Bounds from concavity in the attractive Hubbard model on the plaquette ladder at n = 1

Spin-½ electrons move on an infinite one-dimensional lattice with sites A, B, C and D in each cell. Each cell's bonds, with the far end's cell offset in brackets, are of three types:
  α (in plaquettes): A–B, C–D, with t = 1
  β (in plaquettes): A–C, B–D, with t = 1
  γ (between plaquettes): B–A(1), D–C(1), with t = 0.8
Each site has three bonds.

  H = −Σ_bonds t T_ij + Σ_sites (U/2) q_i²,

with T_ij = Σ_σ (c†_iσ c_jσ + h.c.) and q_i = n_i − 1. Here U = −1. There is n = 1 electron per site, and e is the ground-state energy per site. What do energy bounds at other values of U prove about w = ⟨∂H/∂U⟩ per site, in any ground state at U = −1?

Bounds on e and w are rounded outwards (lower ones down, upper ones up), and a tiny safety margin can shift even round values. Gaps come from the printed numbers.

Here w = 0.5⟨q_i²⟩, averaged over equivalent terms. The ground state at U = −1 is a trial state at any other U, so e(U) ≤ e(−1) + (U + 1)w. A lower bound at a larger U therefore limits w from below, and one at a smaller U from above.

Lower bounds come from Anderson's argument. In a symmetry-averaged state equivalent terms have equal means, so one cell of H has the same mean as any cluster operator h with the same total coefficient for each type of term. That mean is at least the lowest level of h over all particle numbers. All sites are equivalent. The coefficients are optimized on the sites A0 B0 D0 A1, and then on A0 B0 C0 D0 A1 B1 C1 D1, there with T_ij and S_i·S_j allowed on further pairs (S_i the spin at i), in 3 s a point. Sites are named by position, so B1 is site B of cell 1. Upper bounds are from matrix-product states of bond dimension up to 56. The gap between the two is given relative to the energy that the upper bound gains over uncorrelated sites, filled at random so as to minimize just the on-site terms.

At U = −1, with sites numbered from 1 as listed, the coefficients on four sites round to
  h = −2 T_12 − 2 T_23 − 1.6 T_24 − 2 q_2².
With 0, 1, 2, … electrons the lowest levels are about −2.00, −4.40, −7.576, −7.576, −7.576, −7.576, −7.576, −4.40, −2.00. The proved minimum gives e ≥ −7.5758/4 ≥ −1.894.

At U = −2, the coefficients on four sites round to
  h = −2 T_12 − 2 T_23 − 1.6 T_24 − 4 q_2².
The levels are about −4.00, −5.82, −8.800, −8.800, −8.800, −8.800, −8.800, −5.82, −4.00. The proved minimum gives e ≥ −8.8001/4 ≥ −2.201.

The table's other lower bounds, including all those on 8 sites, come from separate certificates that are not shown. Unless stated otherwise, what follows uses the better lower bound in each row.
U | lower bound, 4 sites | lower bound, 8 sites | upper bound | uncorrelated sites | gap
−4 | −2.906 | −2.687 | – | – | –
−3 | −2.540 | −2.315 | – | – | –
−2 | −2.201 | −1.976 | −1.893 | −1.000 | 9.3%
−1.5 | −2.043 | −1.819 | – | – | –
−1 | −1.894 | −1.671 | −1.581 | −0.500 | 8.3%
−0.75 | −1.824 | −1.601 | – | – | –
−0.5 | −1.755 | −1.533 | −1.440 | −0.250 | 7.8%
−0.25 | −1.689 | −1.467 | – | – | –
0 | −1.625 | −1.403 | – | – | –

The chords from U = −1 are:
  to −4: w ≤ (−1.581 + 2.687)/3 ≤ 0.369
  to −3: w ≤ (−1.581 + 2.315)/2 ≤ 0.367
  to −2: w ≤ (−1.581 + 1.976) ≤ 0.395
  to −1.5: w ≤ (−1.581 + 1.819)/0.5 ≤ 0.476
  to −0.75: w ≥ (−1.601 + 1.581)/0.25 ≥ −0.080
  to −0.5: w ≥ (−1.533 + 1.581)/0.5 ≥ 0.096
  to −0.25: w ≥ (−1.467 + 1.581)/0.75 ≥ 0.152
  to 0: w ≥ (−1.403 + 1.581) ≥ 0.178
So 0.178 ≤ w ≤ 0.367, from U = 0 and −3. The trial state has 0.291 (uncertified). With four sites the range is −0.044 to 0.442. The short chord to −0.75 is not the best, and over so small a step the gap 0.09 amounts to 0.36 in w.

At U = −2 the best chords go to 0 and −4: w ≥ (−1.403 + 1.893)/2 ≥ 0.245 and w ≤ (−1.893 + 2.687)/2 ≤ 0.397, against 0.331 in the trial state.
At U = −0.5 the best chords go to 0 and −3: w ≥ (−1.403 + 1.440)/0.5 ≥ 0.074 and w ≤ (−1.440 + 2.315)/2.5 ≤ 0.350, against 0.272 in the trial state.
These two ranges overlap, so they do not prove that w changes at all. Concavity also fills in the table: e(−0.875) is at least the average of −1.671 and −1.601, so at least −1.636, and at most −1.581 + 0.125 × (0.367) ≤ −1.535.